Free energy of a spin-1/2 Heisenberg cluster on a prism over a 6-gon

Quantum spins a, b, c, d, e, f, g, h, i, j, k, l of size 1/2 have H = ΣJ S·S′ = a·b + a·f + b·c + c·d + d·e + e·f + g·h + g·l + h·i + i·j + j·k + k·l + 2 (a·g + b·h + c·i + d·j + e·k + f·l). With ħ and Boltzmann's constant 1, bound F = −T ln Z at T = 2.

Bounds are rounded outwards (lower ones down, upper ones up), and the gaps between them come from the printed numbers.

There are 2¹² = 4096 states. With X = S(S + 1) = 3/4, the means mₙ of Hⁿ over them are m₁ = 0, m₂ = ΣJ²XX′/3 = (12×(3/4)² + 6×4×(3/4)²)/3 = 27/4 and, with no triangles, m₃ = −ΣJ³XX′/6 = −(12×(3/4)² + 6×8×(3/4)²)/6 = −45/8. Exact integer traces give the next ones as 4185/32, −10755/32, 547281/128, −5144139/256.

Adding angular momenta, b·(a + c) ≥ −1, f·(a + e) ≥ −1, 2 a·g ≥ −3/2, 2 b·h ≥ −3/2, d·(c + e) ≥ −1, 2 c·i ≥ −3/2, 2 d·j ≥ −3/2, 2 e·k ≥ −3/2, 2 f·l ≥ −3/2, h·(g + i) ≥ −1, l·(g + k) ≥ −1 and j·(i + k) ≥ −1, so H ≥ −15. Parallel spins give the ceiling 6.

Z/4096 is the mean over the spectrum of φ(x) = exp(−(1/2)x), whose derivatives alternate in sign. A Gauss, Radau or Lobatto rule replaces the spectrum by a few weighted nodes with the same first K moments. It fixes none, one or both of those two ends as nodes, and the others are the roots of an orthogonal polynomial. By Hermite's remainder it overestimates Z if it has a node at −15, and otherwise underestimates it.
K = 2: Radau gives (3/103) φ(−15) + (100/103) φ(9/20) ≈ 52.66 + 0.78, so F ≥ −24.593.
   Radau gives (16/19) φ(−9/8) + (3/19) φ(6) ≈ 1.478 + 0.008, so F ≤ −17.427.
K = 3: Lobatto gives 0.009223 φ(−15) + 0.8715 φ(−49/74) + (823/6902) φ(6) ≈ 16.676 + 1.214 + 0.006, so F ≥ −22.405.
   Gauss, from the roots of 12x² + 10x − 81, gives 0.4208 φ((−5 − √997)/12) + 0.5792 φ((−5 + √997)/12) ≈ 1.932 + 0.191, so F ≤ −18.141.
K = 4: Radau, from the roots of 6584x² − 240x − 41865, gives 0.001786 φ(−15) + 0.4974 φ(−2.503) + 0.5008 φ(2.540) ≈ 3.229 + 1.739 + 0.141, so F ≥ −19.898.
   Radau, from the roots of 1096x² + 3204x − 4821, gives 0.26002 φ(−4.0181) + 0.69213 φ(1.0947) + 0.04785 φ(6) ≈ 1.9388 + 0.4004 + 0.0024, so F ≤ −18.337.
K = 5: Lobatto, from the roots of 516584x² + 1050340x − 2576785, gives 0.0006211 φ(−15) + 0.32615 φ(−3.4705) + 0.6352 φ(1.437) + 0.03805 φ(6) ≈ 1.123 + 1.849 + 0.310 + 0.002, so F ≥ −19.014.
   Gauss, from the roots of 6872x³ + 16140x² − 119695x − 70290, gives 0.1162 φ(−5.280) + 0.6106 φ(−0.5555) + 0.2732 φ(3.487) ≈ 1.628 + 0.806 + 0.048, so F ≤ −18.453.
K = 6: Radau, from the roots of x³ + 1.103x² − 17.37x − 2.305, gives 0.0001700 φ(−15) + 0.16155 φ(−4.6968) + 0.6123 φ(−0.1317) + 0.2260 φ(3.726) ≈ 0.307 + 1.691 + 0.654 + 0.035, so F ≥ −18.613.
   Radau, from the roots of x³ + 5.24603x² − 8.94774x − 22.9732, gives 0.0626959 φ(−6.09564) + 0.491417 φ(−1.56246) + 0.4251 φ(2.412) + 0.02076 φ(6) ≈ 1.3210 + 1.0733 + 0.1273 + 0.0010, so F ≤ −18.486.

Twenty traces took 31 s. Gaps are relative to −T ln 4096 − F, which is 1.87 at the last row's midpoint, and K = 11 is skipped.
K | F ≥ | F ≤ | gap
6 | −18.613 | −18.486 | 6.8%
7 | −18.532 | −18.499 | 1.8%
8 | −18.5092 | −18.5024 | 0.36%
9 | −18.5049 | −18.5033 | 0.086%
10 | −18.50388 | −18.50360 | 0.015%
12 | −18.5036632 | −18.5036552 | 0.00043%
13 | −18.5036577 | −18.5036565 | 6.4×10⁻⁵%
For the lower bound at K = 6, the bond-by-bond floor −18 gives −18.720, and the floor −10.33 from a certified diagonalization gives −18.534.

The susceptibility has χT = tr M²e^(−H/T)/Z, with M = ΣSᶻ. The same rules bound that trace, on the spectrum weighted by M², and it is divided by the opposite bound on Z. The mean of M² over all states is ΣX/3 = 3, that of M²H is (2/9)ΣJXX′ = 3, and higher powers of H give 87/4, 339/8, 12273/32, 24831/32. With K = 12:
T | F ≥ | F ≤ | χT ≥ | χT ≤
8 | −66.979 | −66.978 | 2.637 | 2.638
4 | −34.169 | −34.168 | 2.300 | 2.301
2 | −18.504 | −18.503 | 1.711 | 1.712
1 | −12.10 | −12.08 | 0.86 | 0.89
1/2 | −11.96 | −10.38 | 0.009 | 11.36